An electron and a repulsive charge in a hard sphere with an electric field and a magnetic field

In atomic units and without spin, H = ½(p + A)² + 1/r + 20z, with A = 4(−y, x, 0), in the continuum ball r < 1, with ψ = 0 at its wall. Enclose E, the lowest level with L_z = 0. Levels are counted within that sector.

Bounds are rounded outwards (lower ones and floors down, upper ones up). Gaps come from the printed numbers.

Split off U = 20z + 8(x² + y²), which is at least −20 in the ball. The rest, including 4L_z, separates, and local energies bound its first levels:
level | orbital | at least | with U = −20
1 | 1s | 7.27 | −12.73
2 | 2p | 11.92 | −8.08
3 | 3d | 18.23 | −1.77
4 | 2s | 22.79 | 2.79
5 | 4f | 25.92 | 5.92
6 | 3p | 32.17 | 12.17
7 | 5g | 34.91 | 14.91

Try f = (1 − r)Y(0, 0), where Y(ℓ, m) are normalized spherical harmonics with Condon–Shortley signs.
  zY(0, 0) = r[(√3/3)Y(1, 0)], and ⟨r⟩ = 1/2.
  (x² + y²)Y(0, 0) = r²[(2/3)Y(0, 0) − (2√5/15)Y(2, 0)], and ⟨r²⟩ = 2/7.
With ⟨½p²⟩ = 5 and ⟨1/r⟩ = 5/2, E ≤ 5 + 2.5 + 32/21 ≤ 9.03, and the variance is 52.06. Temple's bound E ≥ ⟨H⟩ − variance/(ρ − ⟨H⟩) needs a floor ρ under level 2 but above ⟨H⟩, and −8.08 is too low.

To raise it, replace U by sU − 20(1 − s), so that every level rises with s. A floor ρ for one level then stays valid at larger s. There, each negative root of (H − ρ)v = μ(H − ρ)²v in a basis gives a floor ρ + 1/μ for one of the levels below (Lehmann). With 105 polynomials, and each s chosen beforehand from their Ritz values:
s | floor used | new floors, from level 1 | seconds, given the matrices
0.1 | 14.91 for level 7 | −10.66, −5.94, 0.40, 4.94, 8.12, 14.28 | 0.006
0.35 | 14.28 for level 6 | −6.20, −0.54, 5.82, 10.09, 13.60 | 0.005
0.5 | 13.60 for level 5 | −3.91, 2.65, 9.06, 13.05 | 0.004
0.65 | 13.05 for level 4 | −1.82, 5.72, 12.28 | 0.004
0.95 | 12.28 for level 3 | 1.95, 11.42 | 0.004
With ρ = 11.42 as the floor for level 2, the single function f gives E ≥ 9.024 − 52.06/2.396 ≥ −13. Four orthogonal functions, each normalized, do better:
function | row of H | row of H² | coefficient
(1 − r)Y(0, 0) | 9.02, −0.31, 6.17, −0.82 | 133.49, −6.41, 135.27, 15.10 | 10
(1 − r)(r − 1/2)Y(0, 0) | −0.31, 26.28, 4.08, −0.87 | −6.41, 1004.50, 168.47, −2.89 | 1
r(1 − r)Y(1, 0) | 6.17, 4.08, 13.58, 6.67 | 135.27, 168.47, 317.60, 227.76 | −6
r²(1 − r)Y(2, 0) | −0.82, −0.87, 6.67, 21.44 | 15.10, −2.89, 227.76, 705.56 | 1
That mixture has ⟨H⟩ ≈ 544.86/138 ≈ 3.95, ⟨H²⟩ ≈ 5673.52/138 ≈ 41.11 and variance 25.5, so 0.5 ≤ E ≤ 4.0.

Lehmann's lower bound is Temple's for the best mixture. Here it and Ritz's upper bound use polynomials in r, x, y and z that vanish at the wall, and Δ ≈ 9.78 is the distance to level 2.
degree | functions | Lehmann from 11.42 | Ritz | gap/Δ | seconds, given the matrices
1 | 1 | −13 | 10 | 2.4 | 0.003
2 | 3 | −0.1 | 4.5 | 0.47 | 0.003
3 | 6 | 1.9 | 3.1 | 0.12 | 0.003
4 | 10 | 2.40 | 2.65 | 0.026 | 0.003
5 | 15 | 2.499 | 2.558 | 0.0060 | 0.003
7 | 28 | 2.5435 | 2.5452 | 1.7e-4 | 0.004
9 | 45 | 2.5450487 | 2.5450581 | 9.6e-7 | 0.005
The first floor, −8.08, is below E itself.

The best function has ⟨z⟩ ≈ −0.470 (f has 0) and ⟨x² + y²⟩ ≈ 0.131 (f has 0.190), and its largest weights are 0.4635 on Y(0, 0), 0.4112 on Y(1, 0), 0.1085 on Y(2, 0), 0.0154 on Y(3, 0) and 0.0014 on Y(4, 0) (uncertified).

Scaling the applied fields:
factor | steps in s | level 2's floor before | after | lower | upper
0.1 | 1 | 9.92 | 11.95 | 7.2039 | 7.2040
0.3 | 1 | 5.92 | 11.80 | 6.6780 | 6.6781
0.7 | 4 | −2.08 | 12.40 | 4.5984 | 4.5985
1 | 5 | −8.08 | 11.42 | 2.5450 | 2.5451
1.3 | 6 | −14.08 | 11.93 | 0.2479 | 0.2480